Exactly solvable pieces for the SU(3) Heisenberg model on the ruby lattice with centred hexagons, J = (1, 1/2, 1/4)

SU(3) spins, each with three colours, sit on the infinite ruby lattice with centred hexagons. Its 2D cell has seven sites (A, B1 to B6), and B5(0,1) is B5 shifted by (0,1) cells. Each cell's 18 bonds form three symmetry classes:
class 1, J₁ = 1: B1–B2, B1–B3, B2–B3, B4–B5, B4–B6, B5–B6 (making triangles)
class 2, J₂ = 1/2: B1–B4, B1–B5(0,1), B2–B4(1,0), B2–B6(0,1), B3–B5(1,0), B3–B6 (making hexagons)
class 3, J₃ = 1/4: A–B1, A–B2(−1,0), A–B3(−1,1), A–B4, A–B5(0,1), A–B6(−1,1) (spokes, making six-arm stars)
H = Σ J Pᵢⱼ counts each bond once, and Pᵢⱼ swaps two sites' colours. Bound the ground-state energy per site, e.

Decimal bounds are rounded outwards (lower ones down, upper ones up). Gaps and percentages come from the printed numbers.

Let pₖ be the mean of ⟨P⟩ over class k. The classes have 6/7, 6/7 and 6/7 bonds per site, so e = (6/7)p₁ + (3/7)p₂ + (3/14)p₃. An operator inequality on a small piece, averaged over its symmetry copies, constrains p₁, p₂ and p₃ in any state. Minimizing e under such constraints gives a lower bound. A piece's sites are numbered as listed. The sum C of all swaps within a set equals Σ (column − row) over the boxes of its Young diagram, which has at most three rows, and subsets' diagrams combine by the Littlewood–Richardson rule. Diagrams are given by row lengths, in the order of the C terms.

Single bonds allow −1 ≤ p₁, p₂, p₃ ≤ 1, so e ≥ −3/2, with the optimum p = (−1, −1, −1).

Stars.
(a) On the three-arm star {B1, A, B2, B3}, P₁₂+P₁₃+P₁₄ = C(1…4) − C(2…4) has minimum −2, at [2,1,1] [2,1] (C = −2, 0), and next −1, at [3,1] [3] (C = 2, 3). Its bonds 1–3, 1–4 (class 1) and 1–2 (class 3) give 2p₁ + p₃ ≥ −2, which the last optimum's −3 violates.
(b) On the four-arm star {B1, B2, B3, B4, B5(0,1)}, P₁₂+P₁₃+P₁₄+P₁₅ = C(1…5) − C(2…5) has minimum −2, at [2,2,1] [2,2] (C = −2, 0) and [3,1,1] [3,1] (C = 0, 2), and next −1, at [4,1] [4] (C = 5, 6). Its bonds 1–2, 1–3 (class 1) and 1–4, 1–5 (class 2) give 2p₁ + 2p₂ ≥ −2, which the last optimum's −4 violates.
By (a) and (b), e = (3/14)(2p₁ + p₃) + (3/14)(2p₁ + 2p₂) ≥ −3/7 − 3/7 = −6/7, now at p = (−1, 0, 0).

Simplices gain nothing, as p = (−1, 0, 0) still satisfies both inequalities kept for these pieces: p₂ + 2p₃ ≥ −3, from equal weights on the triangle {A, B1, B4}; and 3p₁ ≥ −3, from equal weights on the triangle {B1, B2, B3}.

Complete multipartite pieces.
(c) On the square {A, B1, B4, B5(0,1)} (opposite corners first), P₁₃+P₁₄+P₂₃+P₂₄ = C(1…4) − C(3,4) − C(1,2) has minimum −2, at [2,1,1] [2] [1,1] (C = −2, 1, −1) and [2,2] [2] [2] (C = 0, 1, 1), up to swapping like groups of sites, and next 0, for example at [2,1,1] [1,1] [1,1] (C = −2, −1, −1). Its bonds 2–3, 2–4 (class 2) and 1–3, 1–4 (class 3) give 2p₂ + 2p₃ ≥ −2, which the last optimum's 0 satisfies.
They gain nothing, as p = (−1, 0, 0) still satisfies both inequalities kept for these pieces. The other is 2p₁ + 2p₂ ≥ −2, from equal weights on the square {B1, B6, B3, B4} (opposite corners first).

Pieces with weighted inner bonds gain nothing, as p = (−1, 0, 0) still satisfies all 38 inequalities kept for these pieces, which aren't listed here.

Trial states give upper bounds.
A group of n sites, antisymmetrized in n colours, has P = −1 inside. Between groups of n and m sites with s colours in common, ⟨P⟩ = s/(nm).
Colour {A, B5(0,1)} with 1,2, {B1, B3} with 1,3, {B2} with 2 and {B4, B6} with 1,3, and repeat in every cell. Then p₁ = (2 × (−1) + 2 × 0 + 2 × 1/4)/6 = −1/4, p₂ = (2 × 0 + 2 × 1/4 + 2 × 1/2)/6 = 1/4 and p₃ = (−1 + 4 × 1/4 + 1/2)/6 = 1/12, so e ≤ −5/56 < −0.0892.
Colour {A} with 1, {B1, B2, B3} with 1,2,3 and {B4, B5, B6} with 1,2,3, and repeat in every cell. Then p₁ = −1, p₂ = 1/3 and p₃ = 1/3, so e ≤ −9/14 < −0.6428.
Random colours have e = 1/2, and the second state gains 8/7 on that.

Each row keeps the pieces above it, except in the last column. Gaps run from the exact fractions above to the −9/14 of the second state, relative to that gain.
pieces added | inequalities kept for these pieces (the strongest for each left side) | e ≥ | gap | e ≥ from these and single bonds
single bonds | 6 | −1.5000 | 75% | −1.5000
stars | 14 | −0.8572 | 19% | −0.8572
simplices | 2 | −0.8572 | 19% | −1.5000
complete multipartite pieces | 2 | −0.8572 | 19% | −1.0715
pieces with weighted inner bonds | 38 | −0.8572 | 19% | −1.2143
The last column also rests on:
  6p₂ + 3p₃ ≥ −5, from weights 3 (2–3, 2–4) and 1 (1–2, 1–3, 1–4) on the braced square {A, B4, B1, B2(−1,0)}
  for complete multipartite pieces, e = (9/14)p₁ + (3/28)(2p₂ + 2p₃) + (3/28)(2p₁ + 2p₂) ≥ −9/14 − 3/14 − 3/14 = −15/14
  for pieces with weighted inner bonds, e = (6/7)p₁ + (1/14)(6p₂ + 3p₃) ≥ −6/7 − 5/14 = −17/14
Of the inequalities kept in all rows together, 49 aren't printed above, as no bound in the table needs them.

So −0.8572 ≤ e ≤ −0.6428. The second state leaves slack 1/3 in (a) and 2/3 in (b). Multiplied by 3/14 and 3/14, that is 33% and 67% of the gap of 3/14. With e ≤ −9/14, single bonds and the lettered inequalities force p₁ ≤ −0.333; −0.667 ≤ p₂ ≤ 0.500. Separable pairs have p₁ ≥ 0, so there are entangled bonds in class 1.

Varying J₃ alone also uses:
  2p₁ + p₂ + p₃ ≥ −2, from equal weights on the four-arm star {B1, A, B2, B3, B4}
  6p₃ ≥ −2, from equal weights on the six-arm star {A, B1, B4, B2(−1,0), B5(0,1), B3(−1,1), B6(−1,1)}
The bound is then a broken line:
J₃ | optimal p | e ≥
0 to 1/2 | (−1, 0, 0) | −6/7
1/2 to 2 | (−5/6, 0, −1/3) | −5/7 − (2/7)J₃